Weighted cluster bounds for the Kondo lattice model on the diamond lattice at n = 1

Spin-½ electrons move on an infinite three-dimensional lattice with sites A and B in each cell. Each site i also has a localized spin ½, labelled i′. Each cell's bonds, with the far end's cell offset in brackets, are A–B, B–A(1,0,0), B–A(0,1,0), B–A(0,0,1). Each site has four bonds.

  H = −Σ_bonds t T_ij + Σ_sites J_K S_i·S_i′,

with T_ij = Σ_σ (c†_iσ c_jσ + h.c.) and S_i the spin at i. Here t = 1 and J_K = −8. There is n = 1 electron per site, and e is the ground-state energy per site. How well do clusters of 2 to 6 sites, and stars, bound e from below?

Bounds are rounded outwards (lower ones down, upper ones up), and levels are rounded down unless marked “about”. Gaps and percentages come from the printed numbers.

Single bonds. Sharing each site's terms equally among its bonds writes H as a sum of two-site operators h.
  4 per cell: h = −T_12 − 2(S_1·S_1′ + S_2·S_2′). With N = 0 to 4 electrons the lowest levels are 0, −1.5, 0.5 − 0.5√33 ≥ −2.3723, −1.5 and 0.
The minima add, so e ≥ 4 × (−2.3723)/2 = −4.7446.

Stars. Give each site its own terms and half of each of its bonds. Its neighbours then enter through a single orbital 2, with hopping ½√(Σt²).
  Σt² = 4 × 1², so h = −T_12 − 8 S_1·S_1′, with lowest levels 0, −1 − √2 ≥ −2.4143, −3.0283, −1 − √2 ≥ −2.4143 and 0 for N = 0 to 4.
So e ≥ 2 × (−3.0283)/2 = −3.0283.

Upper bounds come from trial states. Uncorrelated sites, filled at random so as to minimize just the on-site terms, have energy −2. A Fermi sea among frozen local spins (hardly any net spin) gives e ≤ −2.7683. Separate rods holding 5/8 of the bonds, in matrix-product states of bond dimension 50, give e ≤ −2.5631. A gap is the distance from a lower bound to −2.7683, relative to the energy −2 + 2.7683 = 0.7683 gained over the uncorrelated sites.

Anderson's clusters. Averaging a ground state over the lattice's symmetries keeps its energy and gives equivalent terms equal means. All sites are equivalent. So if a cluster operator h has the same total coefficient, for each type of term, as one cell of H, then 2e = ⟨h⟩, which is at least the lowest level λ of h over all sectors of particle number and Sᶻ. Particle–hole symmetry makes a chemical potential unnecessary. A cluster's means refer to the lowest state of h, or to a mixture if there are several. The table gives the lower bound on e when each total is shared equally, and when the shares are optimized. Sites are named by position, so B100 is site B of cell (1,0,0).
row | sites | shape | bonds | largest sector | equal weights | optimized | gap | seconds
(a) | A000 B000 A001 | path | 2 | 56 | −3.8987 | −3.7116 | 123% | <0.1
(b) | A000 B000 A001 A010 | star | 3 | 346 | −3.5782 | −3.2768 | 66% | 0.2
(c) | A000 B000 A001 A010 A100 | star | 4 | 2252 | −3.3967 | −3.0283 | 34% | 1
(d) | B000 A001 B001 A010 B010 A011 | 6-ring | 6 | 15184 | −3.5157 | −3.5157 | 97% | 20
With equal weights (d) loses to some smaller cluster. Optimized, (b) with 4 sites beats every equal-weight row.

Number the sites as listed, from 1. Row (a) has bonds 12 23. Its optimized weights round to
  h = −4(T_12 + T_23)/2 − 16 S_2·S_2′.
With 0, 1, 2, … electrons the lowest levels are about 0.00, −5.46, −7.423, −7.423, −7.423, −5.46, 0.00. The proved minimum gives e ≥ −7.4231/2 ≥ −3.7116.

Row (b) has bonds 12 23 24. Its optimized weights round to
  h = −4(T_12 + T_23 + T_24)/3 − 16 S_2·S_2′.
The levels are about 0.00, −5.06, −6.553, −6.553, −6.553, −6.553, −6.553, −5.06, 0.00. The proved minimum gives e ≥ −6.5535/2 ≥ −3.2768.

Row (c) has bonds 12 23 24 25. In its certificate, h is the sum over rows of the coefficient times the average of the operators.
operators | equal share | mean at equal shares (uncertified) | optimized coefficient, rounded
S_i·S_i′, total −16:
  S_1·S_1′, S_3·S_3′, S_4·S_4′, S_5·S_5′ | 4/5 | 0.21 | 0
  S_2·S_2′ | 1/5 | 0.12 | −16
The terms that leave no choice add −4(T_12 + T_23 + T_24 + T_25)/4.
The levels are about 0.00, −4.83, −6.057, −6.057, −6.057, −6.057, −6.057, −6.057, −6.057, −4.83, 0.00. The proved minimum gives e ≥ −6.0566/2 = −3.0283. Equal weights let ⟨S_1·S_1′⟩ exceed ⟨S_2·S_2′⟩ by 0.09, and the optimum brings both to about 0.18.

Reweighting (c) gains 0.3684, or 59% of its gap at equal weights.

The gap 0.2600 of (c) splits among the terms of H by the difference of their uncertified means:
term | coefficient per site | mean in the bound | in the best trial state | part of the gap
T_ij | −2 | 0.787 | 0.633 | 0.308
S_i·S_i′ | −8 | 0.182 | 0.188 | −0.048

Result: −3.0283 ≤ e ≤ −2.7683, a gap of 34%. The lower bound comes from the stars, as worked above.